Chiral Rabi model with a Stark term and a Kerr term: bounds on ⟨σz⟩

A doublet (σz = ±1, σ₊ = σ₋† = |↑⟩⟨↓|) couples to untruncated oscillators a and b. In units of a's quantum,
H = a†a + b†b + σz − 0.5σz a†a + 0.02a†²a² + 0.6(aσ₊ + a†σ₋) + 0.6(b†σ₊ + bσ₋).
Enclose ⟨σz⟩ in the lowest of the states that H connects to |0,2,↓⟩ (no quanta in a, two in b).

Bounds are rounded outwards (lower ones down, upper ones up), and pivots are rounded down. Widths come from the printed numbers.

aσ₊ annihilates |0,2,↓⟩, and b†σ₊ and a†σ₋ alternately generate |0,2,↓⟩, |0,3,↑⟩, |1,3,↓⟩, |1,4,↑⟩, |2,4,↓⟩, …. In this chain d(n) = ⟨n|H|n⟩ and β(n) = ⟨n−1|H|n⟩², counting sites from 0.
|j,j+2,↓⟩: d(2j) = j + (j+2) − 1 + 0.5j + 0.02j(j−1) = 0.02j² + 2.48j + 1, β(2j) = 0.36j.
|j,j+3,↑⟩: d(2j+1) = j + (j+3) + 1 − 0.5j + 0.02j(j−1) = 0.02j² + 1.48j + 4, β(2j+1) = 0.36(j+3).
Thus d = 1, 4, 3.5, 5.5, 6.04, 7.04, 8.62, 8.62, … and β = 0, 1.08, 0.36, 1.44, 0.72, 1.8, 1.08, 2.16, ….

The lowest state is a trial state for H + εσz, whose lowest level therefore obeys E(ε) ≤ E(0) + ε⟨σz⟩. So E(0) is needed from above, and E(±ε) from below. The state ψ = (100, −33, 8, −2) has Σψ² = 11157 and Σdψ² = 10000 + 4356 + 224 + 22 = 14602, and the links subtract 2(3300√1.08 + 264√0.36 + 16√1.44) ≥ 7214.1, so ⟨H⟩ ≤ (14602 − 7214.1)/11157 ≤ 0.6622. Its own value of σz, (−10000 + 1089 − 64 + 4)/11157 ≈ −0.804, is no bound.

For ε = 0.05, d(2j) = 0.02j² + 2.48j + 0.95 and d(2j+1) = 0.02j² + 1.48j + 4.05. For any weight q > 0, a link can lower the energy by at most qψ(n)² + (β/q)ψ(n−1)², by a completed square. So H ≥ diag R, with R(n) = d(n) − q(n) − β(n+1)/q(n+1) and q(0) = 0. The weights q(2j) = 2j and q(2j+1) = j+3 give
R(2j) = 0.02j² + 2.48j + 0.95 − 2j − 0.36 = 0.02j² + 0.48j + 0.59,
R(2j+1) = 0.02j² + 1.48j + 4.05 − (j+3) − 0.18 = 0.02j² + 0.48j + 0.87.
Beyond site 3, R(n) ≥ R(4) = 1.63 ≥ x = 0.6212, so there the pivots of H − x, eliminated inwards by p(n) = d(n) − x − β(n+1)/p(n+1), are at least q(n). From q(4) = 4, rounding down:
p(3): 4.9288 − 0.72/4 → 4.7488
p(2): 2.8288 − 1.44/4.7488 → 2.5255
p(1): 3.4288 − 0.36/2.5255 → 3.2862
p(0): 0.3288 − 1.08/3.2862 → 0.0001
All are positive, so E(0.05) ≥ 0.6212.

For ε = −0.05, d(2j) = 0.02j² + 2.48j + 1.05 and d(2j+1) = 0.02j² + 1.48j + 3.95. The same q gives R(2j) = 0.02j² + 0.48j + 0.69 and R(2j+1) = 0.02j² + 0.48j + 0.77. Beyond site 3, R(n) ≥ R(4) = 1.73 ≥ x = 0.7021, and from q(4) = 4:
p(3): 4.7479 − 0.72/4 → 4.5679
p(2): 2.8479 − 1.44/4.5679 → 2.5326
p(1): 3.2479 − 0.36/2.5326 → 3.1057
p(0): 0.3479 − 1.08/3.1057 → 0.0001
So E(−0.05) ≥ 0.7021.

Hence ⟨σz⟩ ≥ (0.6212 − 0.6622)/0.05 = −0.82 and ⟨σz⟩ ≤ (0.6622 − 0.7021)/0.05 = −0.798. With more digits in the energies:
last site kept | ε | lower | upper | width/range of σz
1 | ±0.1 | −0.99 | −0.62 | 0.19
1 | ±0.01 | −2.49 | 0.88 | 1.7
1 | ±0.001 | −17.6 | 16.0 | 17
3 | ±0.1 | −0.820 | −0.798 | 0.011
3 | ±0.01 | −0.817 | −0.801 | 0.0080
3 | ±0.001 | −0.88 | −0.74 | 0.070
7 | ±0.1 | −0.819 | −0.798 | 0.011
7 | ±0.01 | −0.8101 | −0.8081 | 0.0010
7 | ±0.001 | −0.80922 | −0.80902 | 1.0e-4

The curvature −E″(0) ≈ 0.19 adds about 0.19|ε| to the width at small ε, while errors in the energies are divided by |ε|. From the row with last site 7 and ε = ±0.001, −0.80922 ≤ ⟨σz⟩ ≤ −0.80902.